Testing a 2-RDM bound against second-order perturbation theory: 8 electrons in 8 orbitals of vinyl chloride with its H4–C1–C2–Cl dihedral at 135°

Vinyl chloride (C₂H₃Cl, SMILES C=CCl, with its heavy atoms numbered from the left), turned about its C1–C2 bond so that the dihedral H4–C1–C2–Cl is 135° (from 180°). Bond lengths in Å: C1–C2 1.32; C2–Cl 1.72; C1–H5 1.08. We keep 8 electrons in 8 localized RHF/6-31G orbitals, and freeze the other 24. Filled in the mean field: 1 = σ(C1–C2), 2 = σ(C2–Cl), 3 = σ(C1–H5), 4 = π(C1–C2). Empty: 5 = π*(C1–C2), 6 = σ*(C2–Cl), 7 = σ*(C1–H5), 8 = σ*(C1–C2).

H = Σ h_pq E_pq + ½ Σ (pq|rs)(E_pq E_rs − δ_qr E_ps), where E_pq = a_p†a_q + b_p†b_q, and a and b annihilate up and down electrons. Our bounds are for this finite model, defined by these rounded integrals, with h_pq = h_qp, (pq|rs) = (qp|rs) = (rs|pq) and all others zero. Repulsion integrals under 15 were replaced by their mean field. All energies are in millihartree.
h11 = −4246, h22 = −3338, h33 = −3391, h44 = −3254, h55 = −3072, h66 = −2664, h77 = −2499, h88 = −2918, h12 = −129, h13 = −140, h16 = −45, h17 = −52, h18 = −25, h23 = −30, h24 = −54, h26 = −469, h28 = 87, h34 = 38, h36 = 28, h37 = −387, h38 = −140, h45 = −10, h56 = −55, h57 = −72, h58 = −7, h67 = −79, h68 = 83, h78 = −50
(11|11) = 764, (11|22) = 379, (11|33) = 413, (11|44) = 518, (11|55) = 519, (11|66) = 426, (11|77) = 419, (11|88) = 682, (22|22) = 616, (22|33) = 233, (22|44) = 343, (22|55) = 362, (22|66) = 547, (22|77) = 229, (22|88) = 380, (33|33) = 690, (33|44) = 373, (33|55) = 396, (33|66) = 243, (33|77) = 643, (33|88) = 429, (44|44) = 456, (44|55) = 465, (44|66) = 367, (44|77) = 368, (44|88) = 499, (55|55) = 495, (55|66) = 390, (55|77) = 391, (55|88) = 522, (66|66) = 546, (66|77) = 240, (66|88) = 426, (77|77) = 650, (77|88) = 434, (88|88) = 662
(13|13) = 16, (14|14) = 64, (15|15) = 27, (16|16) = 24, (17|17) = 19, (18|18) = 143, (26|26) = 138, (34|34) = 19, (35|35) = 25, (37|37) = 159, (38|38) = 22, (45|45) = 140, (48|48) = 28, (56|56) = 19, (57|57) = 18, (58|58) = 41, (68|68) = 26, (78|78) = 23
(11|16) = −18, (11|26) = 118, (11|28) = −25, (11|37) = 103, (11|38) = 33, (22|12) = 21, (22|16) = 31, (22|18) = −73, (22|37) = 24, (22|38) = 20, (22|45) = −95, (33|13) = 23, (33|17) = 26, (33|18) = 85, (33|26) = 37, (33|28) = −19, (33|36) = −28, (33|45) = 111, (33|68) = −16, (44|26) = 87, (44|37) = 74, (44|38) = 17, (55|26) = 94, (55|37) = 86, (66|12) = 17, (66|16) = 21, (66|18) = −90, (66|26) = 55, (66|37) = 32, (66|38) = 23, (66|45) = −103, (77|13) = 16, (77|17) = 19, (77|18) = 90, (77|26) = 38, (77|28) = −19, (77|36) = −24, (77|37) = −15, (77|45) = 107, (88|16) = −15, (88|26) = 118, (88|28) = −18, (88|37) = 108, (88|38) = 22
(12|16) = 16, (13|17) = 15, (14|35) = 17, (14|58) = 47, (15|48) = 27, (16|68) = −20, (17|78) = 18, (18|26) = −40, (18|37) = 37, (18|45) = 108, (25|56) = 15, (26|45) = −41, (28|68) = 17, (34|35) = 21, (34|57) = 15, (35|57) = 19, (37|45) = 36, (38|78) = 18, (46|56) = −15

To see why a bound on the energy E of the lowest singlet is loose, we weaken the correlation. Let F = Σ ε_p n_p, where ε is the diagonal of the Fock matrix, and replace H by F + λ(H − F). Does the bound get the energy right to second order in λ, and which conditions make it do so? The variational 2-RDM (two-electron reduced density matrix) lower bound, or bootstrap, is a semidefinite program. Its unknowns are the one- and two-body moments (expectation values), and it minimizes ⟨H⟩ under conditions that the true state meets. The moments that it finds, the minimizer, need not be those of any state. They can be taken real, and averaged over spin rotations. We start with the sum rules ⟨N⟩ = 8, ⟨E_pq N⟩ = 8⟨E_pq⟩ and ⟨S²⟩ = 0, and with ⟨O†O⟩ ≥ 0 for every O that removes two electrons (the P condition), adds two (Q) or moves one (G). At each step we try further conditions, shortlist them by their results, and from that list keep the cheapest that gains at least nine tenths as much as the best, as λ → 0 when we aim at weak coupling and otherwise at λ = 1.

For orbital 1, say, α1 = a1†a1, β1 = b1†b1, α1′ = 1 − α1, n1 = E11, m1 = 2 − n1, S1 is its spin, and z1, s1 and d1 project on zero, single and double occupation. A configuration lists the number of electrons in each orbital. The upper bound comes from a trial state, here the lowest singlet eigenvector, at −17181.758. Its main configurations, with their weights rounded down, are 22220000 93.3%, 22202000 3.4%, 22020020 0.73%, 12211001 0.71%, 20220200 0.70%, 02220002 0.22%. Numbers are computed in floating point unless they are called proved. Proved bounds are rounded outwards. Unproved energies and gains can be off by 1 in their last digit, as we round them so that they add up. Working uses the printed numbers, an expectation value given without working uses the unrounded moments, and a 0 may be a small number rounded.

The ε_p = h_pp + Σ_i [2(pp|ii) − (pi|pi)], summed over filled i, are −942, −812, −698, −413, 220, 340, 641 and 869. The mean-field determinant has ⟨H⟩ = −17094.
Second-order perturbation theory lowers the energy by λ² times the sum over excitations of a squared matrix element divided by the rise in F. That is 4(27² − 27·108 + 108²)/2444 ≈ 15.51 for 14→58, 140²/1266 ≈ 15.48 for 44→55, 159²/2678 ≈ 9.44 for 33→77, 138²/2304 ≈ 8.27 for 22→66, 143²/3622 ≈ 5.65 for 11→88, 4·41²/1785 ≈ 3.77 for 24→56, 4·36²/1972 ≈ 2.63 for 34→57, 4·40²/2963 ≈ 2.16 for 12→68 and 3.20 for the rest, which add up to 66.11.

At λ = 1, ½ and ¼, the lowest singlet's energy less the determinant's, divided by λ², is −87.758, −74.132 and −69.698. The gaps that P, Q and G leave, divided by λ², are 6.327, 2.583 and 1.719. Their limit as λ → 0 comes from another semidefinite program, for the first- and second-order changes in the moments, and is 1.206. It isn't zero, so P, Q and G get even the second-order energy wrong.

Step 1. We aim at weak coupling, and look at λ = ¼, with the lowest eigenvector there as the trial state. We show a few of the moments, rounded, in units of 10⁻⁶. We mostly pick ones that differ a lot from the trial state's, or that a test below depends on.
moment | meaning | trial state | minimizer
d6 | σ*(C2–Cl) doubly occupied | 266 | 297
z1 | σ(C1–C2) empty | 124 | 174
m2m3 | holes in σ(C2–Cl) times holes in σ(C1–H5) | 1 | 690
m3n6 | holes in σ(C1–H5) times electrons in σ*(C2–Cl) | 1 | 703
S1·S5 | spin correlation of σ(C1–C2) and π*(C1–C2) | 79 | 141
S2·S6 | spin correlation of σ(C2–Cl) and σ*(C2–Cl) | −130 | −119
E51E84 | electrons from σ(C1–C2) to π*(C1–C2) and from π(C1–C2) to σ*(C1–C2) | 9829 | 6592
Against the trial state, the minimizer changes the terms of H that move no electrons by +0.128. Among the others, it saves most on moving two electrons from σ(C1–C2) and π(C1–C2) to π*(C1–C2) and σ*(C1–C2) (−0.070), then a pair from σ(C1–C2) to σ*(C2–Cl) (−0.039), then a pair from σ(C1–H5) to π*(C1–C2) (−0.038).
With K = n5 + n6 + n7 + n8 electrons excited, ⟨K(K − 1)⟩/⟨K⟩ would be 1 for double excitations alone. It is 1.00 in the trial state and 2.16 in the minimizer, whose excitations come in larger bunches.

To leading order, a double excitation's probability is the square of its amplitude, the moment that moves two electrons from given filled to given empty spin orbitals. So the sum of those squares, divided by half the number of excited electrons, should be at most 1 to that order. It is 0.999 in the trial state and 1.034 in the minimizer, which gets more amplitude than it pays for in excited electrons.

To find the numbered tests, we scan thousands of simple inequalities at the minimizer, and pick a few that it breaks, favouring short ones with a large estimated gain.

(1) An odd number of electrons in σ(C2–Cl) leaves a net spin. With Y = m2 − 1 and T = S2 + 2 S6, Y + 2Tz is odd, so its square is at least 1, and averaging over rotations gives 3Y² + 4T² ≥ 3.
⟨Y²⟩ = ⟨1 − m2 + 2 z2⟩ = 1000000 − 721 + 2(263) = 999805
⟨T²⟩ = ⟨¾ s2 + 3 s6 + 4 S2·S6⟩ = ¾(195) + 3(131) + 4(−119) ≈ 63
⟨3Y² + 4T² − 3⟩ = 3(999805) + 4(63) − 3000000 = −333, which is impossible. The trial state gives 7.8.

(2) W = S1·S8 − S1·S5 vanishes unless σ(C1–C2) has an unpaired electron. If only orbital 8 has one too, W ≥ −¾, and if only 5 has, W ≥ −¼. If both have, W is 0 in the quartet and ±½√3 in the doublets. So, rounding down, W ≥ −⅞ s1.
⟨⅞ s1 + S1·S8 − S1·S5⟩ = ⅞(408) + (−324) − 141 = −108, which is impossible. The trial state gives 14.1.

Erdahl's T1 condition is ⟨O†O + OO†⟩ ≥ 0 for any sum O of products of three annihilators. The three-body terms cancel. T2 is like T1, but for products of a creator followed by two annihilators. T2′ extends T2 by letting each of its two squares add its own single annihilators, on any of the same orbitals, to O. Braces limit O to some orbitals. Three sets in braces give the orbitals for each of O's three factors. Doublet or quartet limits O to that spin. We can ask that a few orbitals have a positive reduced density matrix, with only the electron numbers and spins that the other orbitals can complete. Its higher moments are new unknowns, shared with any other condition on those orbitals.
A condition's cost is its number of Lagrange multipliers: one for an equation or inequality, and r(r + 1)/2 for each spin block with r rows, which makes 6304 for P, Q and G.
Several candidates are chosen in advance, with each factor on all the filled or all the empty orbitals. They include two blocks of T2′ that we already expect, together, to get the second order right. To search for good orbitals for another condition, we estimate the gains of many choices at the λ that we look at, solve with up to three of the most promising, and list the best at that λ. Other candidates may just take the orbitals of a numbered test. In all we solve with 17 conditions, and list 13.
condition | cost | gap/λ² at 1 | at ½ | at ¼ | as λ → 0
(1) alone | 1 | 6.327 | 2.511 | 1.598 | 1.060
density matrix of {1,5,8} | 105 | 5.661 | 2.047 | 1.289 | 0.861
T1 on {1,2,3,5,7} | 875 | 5.842 | 2.097 | 1.287 | 0.847
density matrix of {1,4,5,8} | 945 | 5.038 | 1.486 | 0.737 | 0.298
T2′ on {3,4,5,7}†{3,5}{3,4,7} | 1588 | 5.606 | 2.103 | 1.351 | 0.962
T1 on {1,7,8}{3,5,7}{1,3,4,5,8} | 1602 | 5.025 | 1.683 | 1.054 | 0.753
T1 on {1,2,3,4}{5,6,7,8}{5,6,7,8} | 2380 | 5.021 | 1.631 | 0.983 | 0.691
T2 on {5,6,7,8}†{1,2,3,4}{1,2,3,4} | 2380 | 6.327 | 2.583 | 1.719 | 1.206
T2′ on {1,2,3,4}†{5,6,7,8}{5,6,7,8} | 3540 | 5.290 | 1.626 | 0.841 | 0.411
T2′ on {5,6,7,8}†{1,2,3,4}{1,2,3,4} | 3540 | 5.181 | 1.804 | 1.015 | 0.544
T2′ on {1,2,3,4}†{5,6,7,8}{5,6,7,8} plus T2′ on {5,6,7,8}†{1,2,3,4}{1,2,3,4} | 7080 | 4.417 | 1.175 | 0.457 | 0.000
T2 on {1,2,3,4}†{1,2,3,4}{5,6,7,8} | 10336 | 4.863 | 1.570 | 0.974 | 0.654
doublet T1 | 14196 | 1.985 | 0.557 | 0.313 | 0.238
The cheapest that gets the second order right, to these digits, is T2′ on {1,2,3,4}†{5,6,7,8}{5,6,7,8} plus T2′ on {5,6,7,8}†{1,2,3,4}{1,2,3,4}. We keep T2′ on {1,2,3,4}†{5,6,7,8}{5,6,7,8} plus T2′ on {5,6,7,8}†{1,2,3,4}{1,2,3,4}.

Step 2. We aim at full strength, and look at λ = 1. The unit is now 10⁻⁴.
moment | meaning | trial state | minimizer
m3m4 | holes in σ(C1–H5) times holes in π(C1–C2) | 33 | 236
m3n5 | holes in σ(C1–H5) times electrons in π*(C1–C2) | 46 | 257
n5n8 | electrons in π*(C1–C2) times electrons in σ*(C1–C2) | 87 | 149
S1·S5 | spin correlation of σ(C1–C2) and π*(C1–C2) | 18 | 32
E54² | a pair from π(C1–C2) to π*(C1–C2) | −3687 | −3827
Against the trial state, the minimizer changes the terms of H that move no electrons by +9.11. Among the others, it saves most on moving a pair from π(C1–C2) to π*(C1–C2) (−1.95), then a pair from σ(C1–H5) to σ*(C1–H5) (−1.28), then a pair from σ(C1–C2) to σ*(C1–C2) (−1.17).
⟨K(K − 1)⟩/⟨K⟩ is 2.13, against 1.08 in the trial state.

(3) This tests the amplitude for moving a pair from π*(C1–C2) to σ*(C1–C2) with the T2 operators u = E51a8, v = E81a5 and w = E85a1, writing (u,v) for ⟨u†v + vu†⟩.
(u,u) = ⟨n8 + ½ m1n5 − ½ m1n8 − ½ n5n8 − 2 S1·S5⟩ = 160 + ½(154) − ½(242) − ½(149) − 2(32) = −22.5, which is already impossible
(v,v) = ⟨n5 − ½ m1n5 + ½ m1n8 − ½ n5n8 − 2 S1·S8⟩ = 941 − ½(154) + ½(242) − ½(149) − 2(−44) = 998.5
(w,w) = ⟨n5 − ½ m1n5 + ½ m1n8 − ½ n5n8 − 2 S5·S8⟩ = 941 − ½(154) + ½(242) − ½(149) − 2(−46) = 1002.5
(u,v) = ⟨−½ E85²⟩ = −½(90) = −45
(u,w) = ⟨−½ E85²⟩ = −½(90) = −45
(v,w) = ⟨−½ n5 + ¼ m1n5 − ¼ m1n8 + ¼ n5n8 − S1·S5 + S1·S8 + S5·S8⟩ = −½(941) + ¼(154) − ¼(242) + ¼(149) − 32 + (−44) + (−46) ≈ −577
For O = 8u + v + w, (O,O) = 64(−22.5) + 998.5 + 1002.5 + 16(−45) + 16(−45) + 2(−577) = −2033, which is impossible. The trial state gives 746.

(4) The spin of π*(C1–C2) can couple to σ(C1–C2) only while that holds one electron, and S1·S5 is −¾ in a singlet and ¼ in a triplet. So S1·S5 ≤ ¼ s1.
⟨¼ s1 − S1·S5⟩ = ¼(69) − 32 = −14.75, which is impossible. The trial state gives 3.7.

Three-positivity is ⟨O†O⟩ ≥ 0 for every O with terms of degree one and three, with the three-body moments as new unknowns.
We solve with 9 conditions, and list 7.
condition | cost | gap/λ² at 1 | at ½ | at ¼ | as λ → 0
(3) with any coefficients | 6 | 4.326 | 1.170 | 0.457 | 0.000
(4) for every choice of orbitals | 56 | 4.347 | 1.167 | 0.453 | 0.000
three-positivity on {1,5,8} | 1094 | 4.235 | 1.114 | 0.436 | 0.000
quartet T1 | 1596 | 3.809 | 0.974 | 0.368 | 0.000
T1 on {1,2,3,4}{1,2,3,4}{5,6,7,8} | 2380 | 3.553 | 0.781 | 0.280 | 0.000
T2 on {1,3,4,5,7,8}†{3,4}{3,5,7} | 2676 | 3.596 | 0.862 | 0.323 | 0.000
T2 on {5,6,7,8}†{1,2,3,4}{5,6,7,8} | 10336 | 3.497 | 0.829 | 0.315 | 0.000
We keep T1 on {1,2,3,4}{1,2,3,4}{5,6,7,8}.

Step 3. We aim at full strength, and look at λ = 1.
moment | meaning | trial state | minimizer
z1 | σ(C1–C2) empty | 29 | 43
m3n5 | holes in σ(C1–H5) times electrons in π*(C1–C2) | 46 | 216
n5n6 | electrons in π*(C1–C2) times electrons in σ*(C2–Cl) | 39 | 206
E54² | a pair from π(C1–C2) to π*(C1–C2) | −3687 | −3824
E83m4 | an electron from σ(C1–H5) to σ*(C1–C2), times holes in π(C1–C2) | 22 | 205
Against the trial state, the minimizer changes the terms of H that move no electrons by +8.26. Among the others, it saves most on moving a pair from π(C1–C2) to π*(C1–C2) (−1.92), then two electrons from σ(C2–Cl) and π(C1–C2) to π*(C1–C2) and σ*(C2–Cl) (−0.98), then a pair from σ(C1–H5) to σ*(C1–H5) (−0.80).
⟨K(K − 1)⟩/⟨K⟩ is 1.91, against 1.08 in the trial state.

(5) The spin of σ(C1–C2) can't pair fully with π(C1–C2) and σ*(C1–C2) at once. They have spin j ≤ 1, and its product with a spin ½ is at least −(j + 1)/2. So S1·(S4 + S8) ≥ −s1.
⟨s1 + S1·S4 + S1·S8⟩ = 76 + (−36) + (−45) = −5, which is impossible. The trial state gives 5.

(6) This tests the amplitude for moving an electron from σ(C1–H5) to σ*(C1–C2) with the T2 operators u = b4†a1a8, v = b8†a5a8 and w = b4†a1a3.
(u,u) = ⟨α1β4′α8 + α1′β4α8′⟩ = ⟨½ m1 − ¼ m1m4 − ¼ m1n8 + ¼ m4n8 + ⅓ S1·S4 + ⅓ S1·S8 + ⅓ S4·S8⟩ = ½(162) − ¼(124) − ¼(221) + ¼(125) + ⅓(−36) + ⅓(−45) + ⅓(19) ≈ 5.3
(v,v) = ⟨α5α8β8′ + α5′α8′β8⟩ = ⟨½ n8 − d8 + ⅔ S5·S8⟩ = ½(155) − 32 + ⅔(−42) = 17.5
(w,w) = ⟨α1α3β4′ + α1′α3′β4⟩ = ⟨½ m4 + ¼ m1m3 − ¼ m1m4 − ¼ m3m4 + ⅓ S1·S3 + ⅓ S1·S4 + ⅓ S3·S4⟩ = ½(945) + ¼(111) − ¼(124) − ¼(178) + ⅓(2) + ⅓(−36) + ⅓(−12) ≈ 409
(u,v) = ⟨−a1†b8†b4a5⟩ = ⟨−⅙ E14E85 − ⅓ E84E15⟩ = −⅙(−44) − ⅓(−8) = 10
(u,w) = ⟨−a8†a3α1′ + a8†a3β4′⟩ = ⟨−⅙ E83m1 + ⅓ E83m4 − ⅙ E81E13 − ⅙ E84E43⟩ = −⅙(6) + ⅓(205) − ⅙(5) − ⅙(82) ≈ 53
(v,w) = 0
For O = 11u − 5v − w, (O,O) = 121(5.3) + 25(17.5) + 409 − 110(10) − 22(53) + 10(0) ≈ −778, which is impossible. The trial state gives 741.

We solve with 8 conditions, and list 5.
condition | cost | gap/λ² at 1 | at ½ | at ¼ | as λ → 0
density matrix of {1,4,8} | 105 | 3.528 | 0.771 | 0.275 | 0.000
T2 on {4,8}†{1,5}{3,8} | 172 | 3.469 | 0.750 | 0.270 | 0.000
T1 on {1,3,4,5,7,8} | 2695 | 2.451 | 0.468 | 0.159 | 0.000
quartet T2 on {1,3,4,5,7,8} | 4095 | 2.535 | 0.475 | 0.155 | 0.000
T2 on {1,3,4,5,6,7,8}†{3,4,7}{3,5,7} | 5754 | 2.835 | 0.582 | 0.201 | 0.000
We keep T1 on {1,3,4,5,7,8}.

Step 4. We aim at full strength, and look at λ = 1.
moment | meaning | trial state | minimizer
m2n5 | holes in σ(C2–Cl) times electrons in π*(C1–C2) | 39 | 192
m3n6 | holes in σ(C1–H5) times electrons in σ*(C2–Cl) | 5 | 147
n6n7 | electrons in σ*(C2–Cl) times electrons in σ*(C1–H5) | 4 | 144
E54² | a pair from π(C1–C2) to π*(C1–C2) | −3687 | −3777
E64E56 | electrons from π(C1–C2) to σ*(C2–Cl) and from σ*(C2–Cl) to π*(C1–C2) | 0 | 57
Against the trial state, the minimizer changes the terms of H that move no electrons by +6.22. Among the others, it saves most on moving a pair from π(C1–C2) to π*(C1–C2) (−1.25), then two electrons from σ(C2–Cl) and π(C1–C2) to π*(C1–C2) and σ*(C2–Cl) (−0.92), then two electrons from σ(C1–C2) and π(C1–C2) to π*(C1–C2) and σ*(C1–C2) (−0.84).
⟨K(K − 1)⟩/⟨K⟩ is 1.70, against 1.08 in the trial state.

(7) This tests the amplitude for moving an electron from π(C1–C2) to π*(C1–C2) with the T1 operators u = a2a4b6, v = a2b5a6 and w = a2b2a5.
(u,u) = ⟨α2α4β6 + α2′α4′β6′⟩ = ⟨½ n6 + ¼ m2m4 − ¼ m2n6 − ¼ m4n6 + ⅓ S2·S4 − ⅓ S2·S6 − ⅓ S4·S6⟩ = 17
(v,v) = ⟨α2β5α6 + α2′β5′α6′⟩ = ⟨½ m2 − ¼ m2n5 − ¼ m2n6 + ¼ n5n6 − ⅓ S2·S5 + ⅓ S2·S6 − ⅓ S5·S6⟩ = 8
(w,w) = ⟨α2β2α5 + α2′β2′α5′⟩ = ⟨½ n5 + z2 − ½ m2n5⟩ = 443
(u,v) = ⟨−a6†b5†b6a4⟩ = ⟨−⅙ E54n6 − ⅓ E64E56⟩ = −20
(u,w) = ⟨−a4†b6†b2a5⟩ = ⟨−⅙ E42E65 − ⅓ E62E45⟩ = 64
(v,w) = ⟨a6†b5†b2a5⟩ = ⟨⅙ E62n5 + ⅓ E52E65⟩ = −9
For O = 8u + 8v − w, (O,O) = 64(17) + 64(8) + 443 + 128(−20) − 16(64) − 16(−9) = −1397, which is impossible. The trial state gives 443.

(8) This tests the amplitude for moving an electron from π(C1–C2) to π*(C1–C2) with the T2 operators u = b6†a5a6, v = b6†a4a6 and w = b2†a2a5.
(u,u) = ⟨α5α6β6′ + α5′α6′β6⟩ = ⟨½ n6 − d6 + ⅔ S5·S6⟩ = ½(215) − 86 + ⅔(−15) = 11.5
(v,v) = ⟨α4α6β6′ + α4′α6′β6⟩ = ⟨½ n6 − d6 + ⅔ S4·S6⟩ = ½(215) − 86 + ⅔(−2) ≈ 20.2
(w,w) = ⟨α2β2′α5 + α2′β2α5′⟩ = ⟨½ m2 − z2 + ⅔ S2·S5⟩ = ½(199) − 81 + ⅔(6) = 22.5
(u,v) = ⟨a5†a4α6 − a5†a4β6⟩ = ⟨−⅙ E54n6 − ⅓ E64E56⟩ = −⅙(3) − ⅓(57) = −19.5
(u,w) = ⟨a2†b6†b2a6⟩ = ⟨−⅔ S2·S6⟩ = −⅔(−19) ≈ 12.7
(v,w) = 0
For O = 4u + 3v − 2w, (O,O) = 16(11.5) + 9(20.2) + 4(22.5) + 24(−19.5) − 16(12.7) − 12(0) ≈ −215, which is impossible. The trial state gives 179.

We solve with 9 conditions, and list 7.
condition | cost | gap/λ² at 1 | at ½ | at ¼ | as λ → 0
(8) with any coefficients | 6 | 2.388 | 0.466 | 0.159 | 0.000
T1 on {2,4,5,6} | 220 | 2.266 | 0.444 | 0.153 | 0.000
T1 on {1,2,3,4}{5,6,7,8}{5,6,7,8} | 2380 | 2.406 | 0.455 | 0.153 | 0.000
quartet T2 on {1,2,4,5,6,8} | 4095 | 1.901 | 0.334 | 0.104 | 0.000
T1 on {1,2,3,4,5,6,8} | 6958 | 1.695 | 0.320 | 0.105 | 0.000
T2 on {2,3,4,5,6,7}†{2,5,6}{2,4,5,6,8} | 9486 | 2.138 | 0.426 | 0.144 | 0.000
T2 on {5,6,7,8}†{1,2,3,4}{5,6,7,8} | 10336 | 2.281 | 0.454 | 0.153 | 0.000
We keep T1 on {1,2,3,4,5,6,8}.

At λ = 1 the gap is now 1.695, and the error in the second-order energy has gone from 1.206 to 0.000. Leaving out each addition in turn would lose 0.749, 0.013, 0.657 and 0.756 at λ = 1. For comparison, P, Q and G would leave 1.908 with all of T1 at a cost of 15792, or 0.160 with all of T2′ at a cost of 164856.

For the conditions that we kept, the Lagrange multipliers write H as a constant plus terms with nonnegative expectation values (a sum-of-squares certificate, too long to print). Rounding them and the trial state, checking in exact arithmetic and rounding the result outwards proves −17183.454 ≤ E ≤ −17181.758.
Evaluating the certificate in the trial state shows where the remaining gap is, rounded so as to add up: 0.049 in P, 0.035 in Q, 0.732 in G, 0.121 in T2′ on {1,2,3,4}†{5,6,7,8}{5,6,7,8} plus T2′ on {5,6,7,8}†{1,2,3,4}{1,2,3,4}, 0.031 in T1 on {1,2,3,4}{1,2,3,4}{5,6,7,8}, 0.291 in T1 on {1,3,4,5,7,8} and 0.436 in T1 on {1,2,3,4,5,6,8}.